Thermal correlation of the spin-½ XYZ model on the prismatic pentagonal lattice with two types of bond at T = 30

The infinite prismatic pentagonal lattice has sites A, B and C in each cell (x,y). With a bare letter meaning cell 0, the bonds of type 1 are the translates of A–C(0,−1), B–C and C–C(1,0); those of type 2 are the translates of A–B and A–B(−1,0). Each site has Pauli matrices X, Y, Z, and H is the sum of −XᵢXⱼ + 2 YᵢYⱼ − 3 ZᵢZⱼ over bonds of type 1 and −(1/2) XᵢXⱼ + YᵢYⱼ − (3/2) ZᵢZⱼ over bonds of type 2. Bound ⟨Z₁Z₂⟩, where spin 1 is on A and spin 2 is on C(0,−1), in any equilibrium state at temperature T = 30 that has all of H's symmetries.

Bounds are rounded outwards (lower ones down, upper ones up), unless marked "about". Gaps come from the printed numbers.

In equilibrium no local operator a can lower the free energy, which gives the energy–entropy balance ⟨a†[H,a]⟩/T ≥ ⟨a†a⟩ ln(⟨a†a⟩/⟨aa†⟩). The right side is convex, and so at least its tangent (1 + t)⟨a†a⟩ − c⟨aa†⟩ whenever c ≥ eᵗ.

Number the nearby sites 3 = B, 4 = B(−1,0), 5 = B(0,−1), 6 = C(1,−1), 7 = C(−1,−1). Then [H, X₁] = −4iZ₁Y₂ − 6iY₁Z₂ − 2iZ₁Y₃ − 3iY₁Z₃ − 2iZ₁Y₄ − 3iY₁Z₄ and [H, Z₁] = 2iY₁X₂ + 4iX₁Y₂ + iY₁X₃ + 2iX₁Y₃ + iY₁X₄ + 2iX₁Y₄, and so on. Symmetry, with complex conjugation, reduces the averages needed below to m₁ = ⟨Z₁Z₂⟩, m₂ = ⟨X₁X₂⟩, m₃ = ⟨Y₂Y₆⟩, m₄ = ⟨X₂X₆⟩, m₅ = ⟨Y₁Y₃⟩, m₆ = ⟨Z₁Z₃⟩, m₇ = ⟨Z₂Z₃⟩, m₈ = ⟨X₁X₃⟩ and m₉ = ⟨Y₁Y₂⟩. Each inequality is scaled to whole numbers.

For a lower bound:
a = X₁Z₂ + iY₁ has ⟨a†a⟩ = 2 − 2m₁, ⟨aa†⟩ = 2 + 2m₁ and ⟨a†[H,a]⟩ = −12 + 12m₁ + 6m₂ − 8m₃ + 4m₄ − 4m₅ + 12m₆ − 12m₇ + 2m₈, and with t = 1/4, c = 9/7 gives −69 + 1149m₁ + 42m₂ − 56m₃ + 28m₄ − 28m₅ + 84m₆ − 84m₇ + 14m₈ ≥ 0.
The positive operator (1 + Z₂Z₃)(1 − Z₁Z₃) gives 1 − m₁ − m₆ + m₇ ≥ 0.
Added with weights 1, 69, these make 1080m₁ + 42m₂ − 56m₃ + 28m₄ − 28m₅ + 15m₆ − 15m₇ + 14m₈ ≥ 0. As no m exceeds 1 in size, m₁ ≥ −11/60, about −0.183.

For an upper bound:
a = X₁Z₂ − iY₁ has ⟨a†a⟩ = 2 + 2m₁, ⟨aa†⟩ = 2 − 2m₁ and ⟨a†[H,a]⟩ = 12 + 12m₁ + 6m₂ − 8m₃ + 4m₄ − 4m₅ + 12m₆ + 12m₇ + 2m₈ − 8m₉, and with t = 1, c = 11/4 gives 57 − 273m₁ + 6m₂ − 8m₃ + 4m₄ − 4m₅ + 12m₆ + 12m₇ + 2m₈ − 8m₉ ≥ 0.
The positive operator (1 − Z₂Z₃)(1 − Z₁Z₃) gives 1 + m₁ − m₆ − m₇ ≥ 0.
Added with weights 1, 7, these make 64 − 266m₁ + 6m₂ − 8m₃ + 4m₄ − 4m₅ + 5m₆ + 5m₇ + 2m₈ − 8m₉ ≥ 0. As no m exceeds 1 in size, m₁ ≤ 53/133, about 0.398.

Imposing this for every a on k connected sites, at 12 equally spaced t up to ±0.55, with stationarity and positive density matrices on k + 1 sites, is a semidefinite program. Gaps are relative to a 14-site cluster's uncertified 0.10.
k | shapes of k sites | unknown averages | m₁ ≥ | m₁ ≤ | gap | time
1 | 2 | 9 | −1.000 | 1.000 | 2000% | 0.2 s
2 | 3 | 24 | 0.035 | 0.186 | 151% | 0.4 s
3 | 5 | 270 | 0.078 | 0.125 | 47% | 6 s

At k = 3, the range is [−1.000, 0.989] without the balance inequalities, [0.076, 0.170] with only the negative t, [0.071, 0.125] with only the positive t, and [0.078, 0.127] with four t up to ±0.45. Leaving out stationarity changes neither end by as much as 0.001. At other temperatures, with the t spaced to suit, it is [0.024, 0.027] at T = 120, [0.045, 0.056] at T = 60, [0.098, 0.311] at T = 15 and [0.054, 0.663] at T = 15/2.